Conditions for an energy difference from 2-RDM bounds: one N=O bond and two lone pairs of dinitrogen trioxide with its O1–N2 bond stretched to 1.35 Å

Dinitrogen trioxide (N₂O₃, SMILES O=N[N+](=O)[O-], with its heavy atoms numbered from the left), with its O1–N2 bond stretched from 1.16 to 1.35 Å. We keep 8 electrons in 6 localized RHF/6-31G orbitals, and freeze the other 30. Filled in the mean field: 1 = σ(O1–N2), 2 = s(O1), 3 = sp(N2), 4 = π(O1–N2). Empty: 5 = π*(O1–N2), 6 = σ*(O1–N2).

H = Σ h_pq E_pq + ½ Σ (pq|rs)(E_pq E_rs − δ_qr E_ps), where E_pq = a_p†a_q + b_p†b_q, and a and b annihilate up and down electrons. Our bounds are for this finite model, defined by these rounded integrals, with h_pq = h_qp, (pq|rs) = (qp|rs) = (rs|pq) and all others zero. Repulsion integrals under 15 were replaced by their mean field. All energies are in millihartree.
h11 = −5116, h22 = −4676, h33 = −4051, h44 = −4140, h55 = −4035, h66 = −4084, h12 = −385, h13 = −237, h16 = −157, h23 = 28, h26 = −242, h36 = 241, h45 = −172
(11|11) = 802, (11|22) = 561, (11|33) = 492, (11|44) = 578, (11|55) = 585, (11|66) = 732, (22|22) = 861, (22|33) = 283, (22|44) = 553, (22|55) = 520, (22|66) = 575, (33|33) = 798, (33|44) = 445, (33|55) = 541, (33|66) = 529, (44|44) = 538, (44|55) = 546, (44|66) = 564, (55|55) = 591, (55|66) = 591, (66|66) = 719
(12|12) = 37, (13|13) = 22, (14|14) = 48, (15|15) = 25, (16|16) = 211, (24|24) = 74, (25|25) = 67, (26|26) = 63, (34|34) = 43, (35|35) = 74, (36|36) = 52, (45|45) = 201, (46|46) = 26, (56|56) = 34
(11|12) = 51, (11|13) = 30, (11|16) = 22, (11|23) = −15, (11|26) = 79, (11|36) = −67, (11|45) = 25, (22|12) = −17, (22|16) = 187, (22|26) = −63, (22|36) = −55, (22|45) = 222, (33|16) = −150, (33|26) = 55, (33|36) = 51, (33|45) = −180, (44|12) = 25, (44|16) = 37, (44|26) = 32, (44|36) = −36, (44|45) = 50, (55|26) = 37, (55|36) = −23, (55|45) = −15, (66|12) = 29, (66|13) = 17, (66|16) = 16, (66|26) = 58, (66|36) = −46, (66|45) = 18
(12|16) = 29, (12|26) = 42, (12|45) = 15, (13|16) = −24, (13|36) = −28, (14|24) = 26, (14|25) = 28, (14|34) = 18, (14|35) = −26, (14|56) = 37, (15|35) = 15, (15|46) = 25, (16|26) = −16, (16|36) = −18, (16|45) = 163, (24|25) = 70, (25|56) = 17, (26|45) = −26, (34|35) = −56, (35|56) = −19, (36|45) = −27

Let Δ be the energy of the lowest doublet with 7 electrons less that of the lowest singlet with 8, which is an ionization energy within these orbitals. The difference of two lower bounds only estimates Δ. A rigorous window takes each lower bound against the other state's upper bound, so its width is the sum of the two gaps. Which conditions narrow it? The variational 2-RDM (two-electron reduced density matrix) lower bound, or bootstrap, is a semidefinite program. Its unknowns are the one- and two-body moments (expectation values), and it minimizes ⟨H⟩ under conditions that the true state meets. The moments that it finds, the minimizer, need not be those of any state. They can be taken real, and averaged over spin rotations and the changes of orbitals' signs that leave H unchanged. For an open shell, averaging over rotations makes the program smaller but the bound weaker. We start with the sum rules ⟨N⟩ = 8, ⟨E_pq N⟩ = 8⟨E_pq⟩ and ⟨S²⟩ = 0 for the singlet, or ⟨N⟩ = 7, ⟨E_pq N⟩ = 7⟨E_pq⟩ and ⟨S²⟩ = ¾ for the doublet, and with ⟨O†O⟩ ≥ 0 for every O that removes two electrons (the P condition), adds two (Q) or moves one (G). At each step we try further conditions, going on to larger ones, up to a limit, if none gains much. We shortlist them by their results, and from that list keep for both states the cheapest that narrows the window at least half as much as the best. Where a cost differs between the states we give the larger.

For orbital 1, say, α1 = a1†a1, β1 = b1†b1, α1′ = 1 − α1, n1 = E11, m1 = 2 − n1, q1 = n1 − 1, S1 is its spin, and z1, s1 and d1 project on zero, single and double occupation. Numbers are computed in floating point unless they are called proved. Proved bounds are rounded outwards. Unproved energies and gains can be off by 1 in their last digit, as we round them so that they add up. Working uses the printed numbers, an expectation value given without working uses the unrounded moments, and a 0 may be a small number rounded.

The upper bounds come from trial states. Their main configurations are given as the number of electrons in each orbital, with their weights rounded down.
With 8 electrons, the lowest singlet eigenvector is at −21899.906, with 222200 88.9%, 222020 5.9%, 122111 2.0%, 022202 0.76%, 220220 0.31%, 221111 0.28%.
With 7 electrons, the lowest doublet eigenvector is at −21264.737, with 221200 46.2%, 122200 23.4%, 212200 12.4%, 221110 5.3%, 221020 4.0%, 122020 2.2%.
They put Δ at 635.169.

Step 1. P, Q and G leave gaps of 7.520 and 38.107. So the difference of the two lower bounds has an error of −30.587, and the window on Δ has width 45.627.

We look at the singlet. We show a few of the moments, rounded, in units of 10⁻⁴. We mostly pick ones that differ a lot from the trial state's, or that a test below depends on.
moment | meaning | trial state | minimizer
n5 | electrons in π*(O1–N2) | 1679 | 1808
n6 | electrons in σ*(O1–N2) | 564 | 645
z4 | π(O1–N2) empty | 633 | 682
S4·S6 | spin correlation of π(O1–N2) and σ*(O1–N2) | 64 | 97
S5·S6 | spin correlation of π*(O1–N2) and σ*(O1–N2) | −118 | −162
E61² | a pair from σ(O1–N2) to σ*(O1–N2) | −1879 | −2040
E61E54 | electrons from σ(O1–N2) to σ*(O1–N2) and from π(O1–N2) to π*(O1–N2) | −2517 | −2777
Against the trial state, the minimizer changes the terms of H that move no electrons by +13.15. Among the others, it saves most on moving two electrons from σ(O1–N2) and π(O1–N2) to π*(O1–N2) and σ*(O1–N2) (−8.72), then a pair from σ(O1–N2) to σ*(O1–N2) (−3.40), then a pair from π(O1–N2) to π*(O1–N2) (−2.98).

To find the numbered tests, we scan thousands of simple inequalities at the minimizer, and pick a few that it breaks, favouring short ones with a large estimated gain.

(1) The spin of σ*(O1–N2) can couple to π(O1–N2) only while that holds one electron, and S4·S6 is −¾ in a singlet and ¼ in a triplet. So S4·S6 ≤ ¼ s4.
⟨¼ s4 − S4·S6⟩ = ¼(278) − 97 = −27.5, which is impossible. The trial state gives 7.

We look at the doublet. The unit is now 10⁻³.
moment | meaning | trial state | minimizer
m1 | holes in σ(O1–N2) | 299 | 226
m4 | holes in π(O1–N2) | 233 | 503
n5 | electrons in π*(O1–N2) | 239 | 207
s3 | sp(N2) singly occupied | 591 | 352
E61² | a pair from σ(O1–N2) to σ*(O1–N2) | −106 | −186
Against the trial state, the minimizer changes the terms of H that move no electrons by −90.93. Among the others, it saves most on moving a pair from σ(O1–N2) to σ*(O1–N2) (−16.76), then two electrons from σ(O1–N2) and π(O1–N2) to π*(O1–N2) and σ*(O1–N2) (−14.58), then an electron from sp(N2) to σ*(O1–N2) (−9.52).

(2) An odd number of electrons in σ(O1–N2), s(O1), sp(N2) and σ*(O1–N2) leaves a net spin. With Y = m1 + m2 − q3 − n6 and T = S1 + S2 + S3 + S6, Y + 2Tz is odd, so its square is at least 1, and averaging over rotations gives 3Y² + 4T² ≥ 3.
⟨Y²⟩ = ⟨1 + m1 + m2 + n6 + 2 z1 + 2 z2 − s3 + 2 d6 + 2 m1m2 − 2 m1q3 − 2 m1n6 − 2 m2q3 − 2 m2n6 + 2 q3n6⟩ = 1000 + 226 + 139 + 69 + 2(15) + 2(14) − 352 + 2(22) + 2(14) − 2(200) − 2(87) − 2(119) − 2(46) + 2(−2) = 304
⟨T²⟩ = ⟨¾ s1 + ¾ s2 + ¾ s3 + ¾ s6 + 2 S1·S2 + 2 S1·S3 + 2 S1·S6 + 2 S2·S3 + 2 S2·S6 + 2 S3·S6⟩ = ¾(196) + ¾(111) + ¾(352) + ¾(24) + 2(−1) + 2(0) + 2(−12) + 2(0) + 2(−10) + 2(−13) ≈ 440
⟨3Y² + 4T² − 3⟩ = 3(304) + 4(440) − 3000 = −328, which is impossible. The trial state gives 61. Mixing in 328/389 ≈ 84% of the trial state would repair it, so alone it can close at most that much of the gap.

Erdahl's T2 condition is ⟨O†O + OO†⟩ ≥ 0 for any sum O of products of a creator followed by two annihilators. The three-body terms cancel.
(3) This tests the amplitude for moving an electron from π(O1–N2) to π*(O1–N2) with the T2 operators u = b5†a4a5, v = b3†a3a5 and w = b6†a4a6, writing (u,v) for ⟨u†v + vu†⟩.
(u,u) = ⟨α4α5β5′ + α4′α5′β5⟩ = ⟨½ n5 − d5 + ⅔ S4·S5⟩ = ½(207) − 92 + ⅔(−16) ≈ 0.8
(v,v) = ⟨α3β3′α5 + α3′β3α5′⟩ = ⟨½ s3 + ⅔ S3·S5⟩ = ½(352) + ⅔(9) = 182
(w,w) = ⟨α4α6β6′ + α4′α6′β6⟩ = ⟨½ n6 − d6 + ⅔ S4·S6⟩ = ½(69) − 22 + ⅔(12) = 20.5
(u,v) = ⟨−a3†b5†b3a4⟩ = ⟨−⅙ E54 − ⅙ E54q3 − ⅓ E34E53⟩ = −⅙(−50) − ⅙(49) − ⅓(130) ≈ −43
(u,w) = ⟨−a5†b6†b5a6⟩ = ⟨⅔ S5·S6⟩ = ⅔(−9) = −6
(v,w) = 0
For O = 4u + v + w, (O,O) = 16(0.8) + 182 + 20.5 + 8(−43) + 8(−6) + 2(0) ≈ −177, which is impossible. The trial state gives 143. So alone it can close at most 177/320 ≈ 55% of the gap.

T1 is like T2, but for products of three annihilators. T2′ extends T2 by letting each of its two squares add its own single annihilators, on any of the same orbitals, to O. Braces limit O to some orbitals. Three sets in braces give the orbitals for each of O's three factors. Doublet or quartet limits O to that spin. We can ask that a few orbitals have a positive reduced density matrix, with only the electron numbers and spins that the other orbitals can complete. Its higher moments are new unknowns, shared with any other condition on those orbitals.
A condition's cost is its number of Lagrange multipliers: one for an equation or inequality, and r(r + 1)/2 for each spin block with r rows, which makes 2034 for P, Q and G. Its gain is the rise in the bound when we add it and solve again.
To search for good orbitals for a type of condition, we estimate the gains of many choices for one state, solve with up to three of the most promising, and list the best for that state. Other candidates may just take the orbitals of a numbered test. In all we solve with 29 conditions, and list 13.
condition | cost | singlet's gain | doublet's gain | error | width
(2) alone | 1 | 0.000 | 1.562 | −29.025 | 44.065
(3) alone | 1 | 0.000 | 0.314 | −30.273 | 45.313
(3) with any coefficients | 6 | 0.026 | 0.326 | −30.287 | 45.275
density matrix of {4,6} | 15 | 0.199 | 0.228 | −30.558 | 45.200
(1) for every choice of orbitals | 30 | 0.204 | 0.333 | −30.458 | 45.090
T1 on {3,4,5} | 37 | 0.000 | 1.120 | −29.467 | 44.507
T2′ on {2,6}†{4}{2,6} | 115 | 0.000 | 0.264 | −30.323 | 45.363
quartet T2 on {1,2,3,6} | 300 | 0.253 | 4.180 | −26.660 | 41.194
doublet T2 on {4,5}†{1,3,6}{2,3,6} | 406 | 0.202 | 1.753 | −29.036 | 43.672
T2′ on {4,5,6}†{4,6}{5,6} | 423 | 0.316 | 0.268 | −30.635 | 45.043
T2′ on {1,3,6} | 606 | 0.160 | 2.147 | −28.600 | 43.320
T1 on {1,3,4,5,6} | 875 | 0.932 | 8.398 | −23.121 | 36.297
T2 on {1,3,6}†{1,4,5}{3,4,5} | 1074 | 0.543 | 2.708 | −28.422 | 42.376
We keep T1 on {1,3,4,5,6}, and the gaps become 6.588 and 29.709.

Step 2. The doublet has the larger gap.
moment | meaning | trial state | minimizer
d6 | σ*(O1–N2) doubly occupied | 7 | 19
m4 | holes in π(O1–N2) | 233 | 471
s3 | sp(N2) singly occupied | 591 | 399
m1n6 | holes in σ(O1–N2) times electrons in σ*(O1–N2) | 49 | 77
E61² | a pair from σ(O1–N2) to σ*(O1–N2) | −106 | −170

The negative eigenvalues of the whole T1 matrix, over spin orbitals, add up to −300 in those units, with most weight on products of the orbitals 126 (12%), 246 (9%), 346 (9%) and 136 (7%). Those of T2 add up to −989, led by 6†46 (4%), 5†45 (4%), 6†56 (4%) and 6†36 (3%).

(4) An odd number of electrons in σ(O1–N2), s(O1) and σ*(O1–N2) leaves a net spin. With Y = m1 + m2 − n6 − 1 and T = S1 + S2 + S6, Y + 2Tz is odd, so 3Y² + 4T² ≥ 3.
⟨Y²⟩ = ⟨1 − m1 − m2 + 3 n6 + 2 z1 + 2 z2 + 2 d6 + 2 m1m2 − 2 m1n6 − 2 m2n6⟩ = 691
⟨T²⟩ = ⟨¾ s1 + ¾ s2 + ¾ s6 + 2 S1·S2 + 2 S1·S6 + 2 S2·S6⟩ = 214
⟨3Y² + 4T² − 3⟩ = 3(691) + 4(214) − 3000 = −71, which is impossible. The trial state gives 76. So alone it can close at most 71/147 ≈ 48% of the gap.

(5) This tests the amplitude for moving an electron from σ(O1–N2) to s(O1) with the T2 operators u = b6†a1a6, v = b6†a2a6 and w = b5†a4a6.
(u,u) = ⟨α1α6β6′ + α1′α6′β6⟩ = ⟨½ n6 − d6 + ⅔ S1·S6⟩ = ½(66) − 19 + ⅔(−12) = 6
(v,v) = ⟨α2α6β6′ + α2′α6′β6⟩ = ⟨½ n6 − d6 + ⅔ S2·S6⟩ = ½(66) − 19 + ⅔(−14) ≈ 4.7
(w,w) = ⟨α4β5′α6 + α4′β5α6′⟩ = ⟨½ n6 + ¼ m4n5 − ¼ m4n6 − ¼ n5n6 + ⅓ S4·S5 + ⅓ S4·S6 + ⅓ S5·S6⟩ = ½(66) + ¼(356) − ¼(58) − ¼(61) + ⅓(−11) + ⅓(8) + ⅓(−13) ≈ 87
(u,v) = ⟨a2†a1α6 − a2†a1β6⟩ = ⟨−⅙ E21n6 − ⅓ E61E26⟩ = −⅙(26) − ⅓(−33) ≈ 6.7
(u,w) = ⟨−a4†b6†b5a1⟩ = ⟨−⅓ E41E65 − ⅙ E61E45⟩ = −⅓(−90) − ⅙(98) ≈ 13.7
(v,w) = ⟨−a4†b6†b5a2⟩ = ⟨−⅓ E42E65 − ⅙ E62E45⟩ = −⅓(48) − ⅙(−56) ≈ −6.7
For O = 4u − 4v − w, (O,O) = 16(6) + 16(4.7) + 87 − 32(6.7) − 8(13.7) + 8(−6.7) ≈ −119, which is impossible. The trial state gives 303. So alone it can close at most 119/422 ≈ 28% of the gap.

We solve with 18 conditions, and list 10.
condition | cost | singlet's gain | doublet's gain | error | width
(5) alone | 1 | 0.000 | 0.242 | −22.879 | 36.055
(4) alone | 1 | 0.000 | 0.368 | −22.753 | 35.929
(4) for every choice of orbitals | 20 | 0.000 | 0.368 | −22.753 | 35.929
quartet T2 on {1,2,3,6} | 300 | 0.227 | 2.570 | −20.778 | 33.500
quartet T2 on {1,2,5,6}†{1,4,5,6}{2,4,5,6} | 820 | 0.666 | 2.992 | −20.795 | 32.639
density matrix of {1,2,3,6} | 846 | 1.683 | 7.931 | −16.873 | 26.683
T1 on {1,2,4,5,6} | 875 | 0.012 | 2.713 | −20.420 | 33.572
doublet T2 on {3,5,6}†{4,5}{1,2,4,6} | 1035 | 0.136 | 0.964 | −22.293 | 35.197
all of T1 | 2695 | 1.366 | 10.272 | −14.215 | 24.659
quartet T2 on {1,2,3,5,6}†{1,3,4,5,6}{2,3,4,5,6} | 2850 | 2.755 | 7.903 | −17.973 | 25.639
We keep the density matrix of {1,2,3,6}, and the gaps become 4.905 and 21.778.

Step 3. The doublet has the larger gap.
moment | meaning | trial state | minimizer
m4 | holes in π(O1–N2) | 233 | 440
s3 | sp(N2) singly occupied | 591 | 430
q3m4 | excess electrons in sp(N2) times holes in π(O1–N2) | 74 | 305
E61² | a pair from σ(O1–N2) to σ*(O1–N2) | −106 | −153
E51E64 | electrons from σ(O1–N2) to π*(O1–N2) and from π(O1–N2) to σ*(O1–N2) | 5 | −28

We solve with 8 conditions, and list 4.
condition | cost | singlet's gain | doublet's gain | error | width
quartet T2 on {1,3,4,5,6} | 1275 | 1.014 | 0.830 | −17.057 | 24.839
all of T1 | 2695 | 1.012 | 6.621 | −11.264 | 19.050
T2′ on {1,3,5}†{4,5}{1,2,3,4,6} | 2793 | 0.434 | 0.903 | −16.404 | 25.346
doublet T2 on {1,2,3,5,6}†{4,5}{1,2,3,4} | 2850 | 0.644 | 1.478 | −16.039 | 24.561
We keep all of T1, and the gaps become 3.893 and 15.157.

In one more step we find no promising test that differs much from the earlier ones. We solve with 12 conditions, but the one that we would keep narrows the window by only 8%. We stop without it.

For comparison, P, Q and G would leave 5.222 and 19.437 with all of T1 at a cost of 2695, or 0.551 and 3.709 with all of T2′ at a cost of 30201.

For the member of the multiplet with Sz = S, which S₊ annihilates, instead of the average over rotations, P, Q and G alone would cost 5772 and leave an energy gap of 18.348 for the doublet.

For the conditions that we kept, the Lagrange multipliers write H as a constant plus terms with nonnegative expectation values (a sum-of-squares certificate, too long to print). Rounding them and the trial states, checking in exact arithmetic and rounding the result outwards proves −21903.799 ≤ E(singlet) ≤ −21899.905 and −21279.895 ≤ E(doublet) ≤ −21264.736.
So 620.010 ≤ Δ ≤ 639.063.